Weighted clusters for the mixed-spin (1/2, 1) XXZ model on a bond-depleted diamond lattice, J = (1, 1, 0.4, 0.2), Δ = 0.5

Spins 1/2 (A sites) and 1 (B sites) sit on an infinite diamond lattice with 1/8 of its bonds removed. Its 3D cell has four sites (A1, A2, B1, B2), and B2(−1,0,0) is B2 shifted by (−1,0,0) cells. Each cell's seven bonds form four symmetry classes:
class 1, J₁ = 1: A1–A2 (making dimers)
class 2, J₂ = 1: A1–B2, A1–B2(−1,0,0), A2–B1, A2–B1(−1,0,0) (making chains)
class 3, J₃ = 0.4: B1–B2(0,0,−1) (making dimers)
class 4, J₄ = 0.2: A1–A2(0,1,0) (making dimers)
H = Σ J (SˣᵢSˣⱼ + SʸᵢSʸⱼ + Δ SᶻᵢSᶻⱼ) counts each bond once, with Δ = 0.5 and ħ = 1. Bound the ground-state energy per site, e.

Bounds are rounded outwards (lower ones down, upper ones up), and the levels in the term-by-term sum down. Unless stated otherwise, gaps and percentages come from the printed numbers.

Let t₁, t₂, t₃, t₄ be the means of ⟨SˣSˣ + SʸSʸ⟩ over each class and z₁, z₂, z₃, z₄ those of ⟨SᶻSᶻ⟩ over each class. Then e = 0.25 t₁ + t₂ + 0.1 t₃ + 0.05 t₄ + 0.125 z₁ + 0.5 z₂ + 0.05 z₃ + 0.025 z₄. One bond splits by its total Sᶻ, with levels −0.625, 0.375, 0.125 in class 1; −0.125 ± √0.515625, 0.25 in class 2; −0.1 ± √0.33, −0.2, −0.4, 0.4, 0.2 in class 3; −0.125, 0.075, 0.025 in class 4. Term by term, e ≥ −(1/4) × 0.625 − 0.8431 − (1/4) × 0.6745 − (1/4) × 0.125 > −1.1993.

Any state bounds e from above. These repeat a unit along the given cell vectors, perhaps with commuting or disjoint gates on top, so that interval arithmetic can evaluate them on the infinite lattice.
optimized unit | repeated by | e ≤
four unentangled spins | (1,0,0) (0,1,0) (0,0,1) | −0.675 + 10⁻⁶
four spins with 7 commuting gates exp(−iθSᶻSᶻ), one a bond, in local axes | (1,0,0) (0,1,0) (0,0,1) | −0.7768
one 12-site cluster | (3,0,0) (0,1,0) (0,0,1) | −0.7647
one 12-site cluster joined by three 3-site gates | (1,1,−1) (1,−1,0) (0,1,1) | −0.7876

For Anderson's cluster bound, spread one cell's total couplings, 1 for t₁, 4 for t₂, 0.4 for t₃, 0.2 for t₄, 0.5 for z₁, 2 for z₂, 0.2 for z₃ and 0.1 for z₄, over the matching terms in a cluster, to make an operator W. Averaged over its symmetry copies, ⟨W⟩ = 4e in the ground state, so e ≥ λ/4 for its lowest eigenvalue λ. The weights can be tuned, and other terms added with weights that cancel over equivalent places, since neither changes that average. These are five of 34 clusters tried with tuned weights, each the best trade-off of bound and simplicity in its size range, except IV, picked as a weaker contrast:
I, a class-2 bond with four of its five neighbours: A1, B2, A2, A2(0,1,0), B1(0,0,1), B2(−1,0,0)
II, a class-2 bond with its five neighbours and one further site: A1, B2, A1(1,0,0), A2, A2(0,1,0), B1(0,0,1), B2(−1,0,0), A1(−1,0,0)
III, A1 with its four neighbours and four further sites: A1, A2, A2(0,1,0), B2, B2(−1,0,0), A1(1,0,0), A1(−1,0,0), B1(0,0,1), B1(−1,0,1)
IV, B1 with its three neighbours and six further sites: B1, B2(0,0,−1), A2, A2(1,0,0), A1(0,−1,0), A1(1,−1,0), A1(0,0,−1), A1(1,0,−1), A2(0,−1,0), A2(1,−1,0)
V, a hexagon with six of its eight neighbours: A1, B2, B1(0,0,1), A2(0,0,1), B1(−1,0,1), B2(−1,0,0), A1(0,0,1), A2, A1(0,−1,1), A1(1,0,0), A1(−1,0,0), A2(0,1,0)

The table has certified lower bounds on e, with the number of free weights in brackets. The gap is from a row's best bound to the best trial state's energy, relative to that energy's magnitude, 0.7876.
cluster | sites | bonds by class | equal weights | tuned weights | added one- and two-site terms | added three-site terms | gap | seconds
I | 6 | 1+2+1+1 | −0.8602 | −0.8566 (2) | −0.8541 (8) | −0.8541 (20) | 8.4% | 0.3
II | 8 | 1+4+1+1 | −0.8954 | −0.8387 (6) | −0.8347 (22) | −0.8346 (56) | 6.0% | 6
III | 9 | 1+4+2+1 | −0.8810 | −0.8292 (2) | −0.8254 (8) | −0.8253 (19) | 4.8% | 2
IV | 10 | 2+4+1+2 | −1.0303 | −1.0302 (2) | −0.9888 (11) | −0.9888 (23) | 26% | 2
V | 12 | 2+6+2+2 | −0.8576 | −0.8259 (8) | −0.8194 (32) | not run | 4.0% | 16
On V, tuned weights close 45% of the gap from −0.8576 and added one- and two-site terms 9.3%. The 9 sites of III beat the 10 of IV by 0.1635.

Number the sites of III from 1 to 9. Each row's terms share its weight evenly.
for | terms | equal weight | mean in a ground state of that W | tuned weight
t₁ | 1–2 | 1 | −0.306 | 1
t₂ | 1–4, 1–5 | 2 | −0.497 | 3.8
t₂ | 4–6, 5–7 | 2 | −0.678 | 0.2
t₃ | 4–8, 5–9 | 0.4 | −0.987 | 0.4
t₄ | 1–3 | 0.2 | −0.197 | 0.2
z₁ | 1–2 | 0.5 | −0.082 | 0.5
z₂ | 1–4, 1–5 | 1 | −0.116 | 1.1
z₂ | 4–6, 5–7 | 1 | −0.244 | 0.9
z₃ | 4–8, 5–9 | 0.2 | −0.170 | 0.2
z₄ | 1–3 | 0.1 | −0.012 | 0.1
Equal weights let t₂ be −0.678 on 4–6 but −0.497 on the equivalent 1–4. Tuning gives these two terms the weights 0.10 and 1.9, and both means become −0.569 in a mixture of the tuned W's lowest states. For total Sᶻ = 1/2, 3/2, 5/2, 7/2, 9/2, W's lowest levels are −3.3169, −3.2813, −3.1889, −2.9563, −2.4746, and no other sector goes below the least of them. With these rounded weights, interval Cholesky factorization proves W ≥ −3.3170, so e ≥ −0.8293. The table's −0.8292 comes from a separate certificate, with the weights tuned to seven decimals.

That optimum still tells apart operators that the lattice makes equivalent. Added terms equalize the sets (a), (b) and (c) in turn, each the best of up to four tried, using three of the six further free weights.
set | added terms | mean just before its turn | weight
(a) | SˣSˣ + SʸSʸ on 1–8, 1–9 | 0.434 | −0.42
(a) | SˣSˣ + SʸSʸ on 6–8, 7–9 | 0.473 | 0.42
(b) | Sᶻ₄Sᶻ₅ | −0.010 | 0.03
(b) | Sᶻ₈Sᶻ₉ | −0.093 | −0.03
(c) | Sᶻ₁Sᶻ₈, Sᶻ₁Sᶻ₉ | 0.014 | −0.24
(c) | Sᶻ₆Sᶻ₈, Sᶻ₇Sᶻ₉ | 0.046 | 0.24
The ten earlier weights are now 1, 3.47, 0.53, 0.4, 0.2, 0.5, 1.62, 0.38, 0.2, 0.1. With this rounding, W ≥ −3.3038, so e ≥ −0.8260, a gain of 0.0033. With unrounded weights, the three steps bring 36%, 22% and 41% of the gain (99% in all, owing to rounding). The table's −0.8254 comes from a separate certificate, with all eight free weights tuned to seven decimals.

The best lower bound is the table's entry for V with added one- and two-site terms, whose certificate isn't printed. So −0.8194 ≤ e ≤ −0.7876, which is 0.1126 to 0.1444 below the unentangled state's −0.675. Quantum Monte Carlo on 1536 sites at temperature 1/20 gives an uncertified −0.7912 ± 0.0002, 89% of the way from the lower bound to the upper.
uncertified mean | optimum of cluster V | best trial state | difference × coefficient in e
t₁ | −0.2620 | −0.2258 | 0.0091
t₂ | −0.5670 | −0.5514 | 0.0156
t₃ | −1.0258 | −1.0211 | 0.0005
t₄ | −0.2035 | −0.1814 | 0.0011
z₁ | −0.0383 | −0.0358 | 0.0003
z₂ | −0.1226 | −0.1146 | 0.0040
z₃ | −0.1572 | −0.1359 | 0.0011
z₄ | −0.0069 | 0.0000 | 0.0002
The last column adds up to 0.0319, which differs from cluster V's gap of 0.0318 owing to rounding.

Retuning cluster III, without added terms, at other values of Δ gives these bounds, beside some of its uncertified means:
Δ | e ≥ | z₁ | z₂ | z₃ | z₄
−0.1 | −0.7508 | −0.03 | −0.09 | −0.10 | −0.01
0.1 | −0.7743 | −0.03 | −0.10 | −0.12 | −0.01
0.3 | −0.8002 | −0.03 | −0.11 | −0.14 | −0.01
0.7 | −0.8626 | −0.04 | −0.15 | −0.22 | −0.01
0.9 | −0.9048 | −0.07 | −0.20 | −0.34 | −0.04
1.3 | −1.0596 | −0.18 | −0.38 | −0.82 | −0.18
Used as a trial state at another Δ, the original ground state has energy e + (0.25 z₁ + z₂ + 0.1 z₃ + 0.05 z₄)(Δ − 0.5), which can't be below that row's bound. Since e ≤ −0.7876, Δ = 0.9 gives 0.25 z₁ + z₂ + 0.1 z₃ + 0.05 z₄ ≥ (−0.9048 + 0.7876)/0.4 ≥ −0.293 and Δ = −0.1 gives 0.25 z₁ + z₂ + 0.1 z₃ + 0.05 z₄ ≤ (−0.7508 + 0.7876)/(−0.6) ≤ −0.061.